The one-dimensional soft-Coulomb model of [He–He–H]²⁺

Three electrons on a continuous line repel by w(r) = 1/√(r² + 1), in atomic units. Fixed nuclei of charges 2, 2 and 1 at x = −2, 0 and 2 attract each with v(x) = −2/√((x + 2)² + 1) − 2/√(x² + 1) − 1/√((x − 2)² + 1). E is the lowest doublet, and E′ the second doublet. Nuclear repulsion is not included.

Bounds, including those on v, orbital energies and Onsager's cost, are rounded outwards (lower ones down, upper ones up). Gaps and the percentage recovered come from the printed numbers.

Cutting the line at ±10 with Neumann conditions can only lower E, and v ≥ −0.531 outside. With one, two or three electrons out there, their repulsion dropped and the rest bounded as below, the energy is at least −5.338 − 0.531 = −5.869, −3.007 − 2 × 0.531 = −4.069 or −3 × 0.531 = −1.593. So a lower bound for |x| < 10 holds on the whole line, up to −5.869.

At the nuclei, v(−2) = −2 − 2/√5 − 1/√17 = −3.137, v(0) = −2/√5 − 2 − 1/√5 = −3.342 and v(2) = −2/√17 − 2/√5 − 1 = −2.379. Inside the cuts, orbitals 1 to 4 have energies of at least −3.007, −2.462, −1.922, −1.450. Dropping w gives E ≥ −2 × 3.007 − 2.462 = −8.476.

Onsager: w is positive definite, so the three electrons with countercharges 1.1, 1.2 and 0.5 at −2, 0 and 2 have energy ≥ 0, self-terms included. In place of their repulsion, v becomes −0.9/√((x + 2)² + 1) − 0.8/√(x² + 1) − 0.5/√((x − 2)² + 1), at a cost of ½(3 + 1.1² + 1.2² + 0.5²)w(0) + 1.92w(2) + 0.55w(4) ≤ 3.943. The new levels inside the cuts give E ≥ −2 × 1.242 − 0.907 − 3.943 = −7.334, recovering 68% of w's effect (about 1.67).

A preliminary trial state gives E ≤ −6.8. Bazley's inequality w ≥ P[P(w + c)⁻¹P]⁻¹P − c holds for any projection P and shift c > 0. If P keeps the orbital products with energy under the cutoff −6.8 + 3c, all others stay at or above −6.8, and a finite matrix gives the bound. Projected singly, the pairs in the orbitals (1,1,2), even or odd under exchange, would trade means for harmonic means:
pair | number | ⟨w⟩ | 1/⟨1/(w + 0.2)⟩ − 0.2
(1,1) even | 1 | 0.717 | 0.660
(1,2) odd | 1.5 | 0.594 − 0.129 ≈ 0.465 | 0.430
(1,2) even | 0.5 | 0.594 + 0.129 ≈ 0.723 | 0.665
First order is about −8.476 + 0.717 + 1.5 × 0.465 + 0.5 × 0.723 ≈ −6.700. The cutoff −6.2 keeps 24 doublets and gives −6.816. The best trial state's main configurations in the first eight orbitals have these uncertified weights.
orbitals | energy | in that matrix's lowest state | in the best trial state
(1,1,2) | −2 × 3.007 − 2.462 = −8.476 | 0.8955 | 0.8882
(1,2,3) | −3.007 − 2.462 − 1.922 = −7.391 | 0.0555 | 0.0586
(1,1,4) | −2 × 3.007 − 1.450 = −7.464 | 0.0330 | 0.0353
(1,1,3) | −2 × 3.007 − 1.922 = −7.936 | 0.0134 | 0.0140
(1,2,4) | −3.007 − 2.462 − 1.450 = −6.919 | 0.0005 | 0.0006
(2,3,3) | −2.462 − 2 × 1.922 = −6.306 | 0.0005 | 0.0006
(2,2,4) | −2 × 2.462 − 1.450 = −6.374 | 0.0004 | 0.0006
all others | – | 0.0012 | 0.0021

Rayleigh–Ritz with walls at ±10 gives upper bounds, and gaps are relative to w's effect, 1.67.
c | cutoff | Neumann states | lower | upper | gap | time
0.2 | −6.2 | 24 | −6.816 | −6.804 | 0.72% | 30 ms
0.5 | −5.3 | 63 | −6.8101 | −6.8056 | 0.27% | 40 ms
1 | −3.8 | 217 | −6.8078 | −6.8066 | 0.072% | 60 ms
2 | −0.8 | 1059 | −6.80706 | −6.80689 | 0.010% | 0.49 s
So −6.80706 ≤ E ≤ −6.80689. The trial state has ⟨Σw⟩ ≈ 1.55 and largest natural occupations 1.977, 0.999, 0.021, 0.002, with 1.22, 1.27 and 0.51 electrons nearest to x = −2, 0 and 2.

The same method encloses the other state.
state | bound without w (inside the cuts) | main orbitals and weight | lower | upper | minus E
second doublet | −7.936 | (1,2,2), 47% | −6.46532 | −6.46512 | [0.34157, 0.34194]

Moving the three nuclei gives:
spacings | nuclear repulsion | that plus E | E′ − E
1, 1 | 6w(1) + 2w(2) = 5.1371 | [−2.87505, −2.87469] | [0.55273, 0.55385]
1.5, 1.5 | 6w(1.5) + 2w(3) = 3.9607 | [−3.42698, −3.42642] | [0.46085, 0.46207]
2, 2 | 6w(2) + 2w(4) = 3.168353 | [−3.63871, −3.63853] | [0.34157, 0.34194]
2.5, 2.5 | 6w(2.5) + 2w(5) = 2.6206 | [−3.69428, −3.69337] | [0.24725, 0.24926]
3.5, 3.5 | 6w(3.5) + 2w(7) = 1.9312 | [−3.68191, −3.68115] | [0.16087, 0.16242]
So along this path the total has a local minimum between (2, 2) and (3.5, 3.5).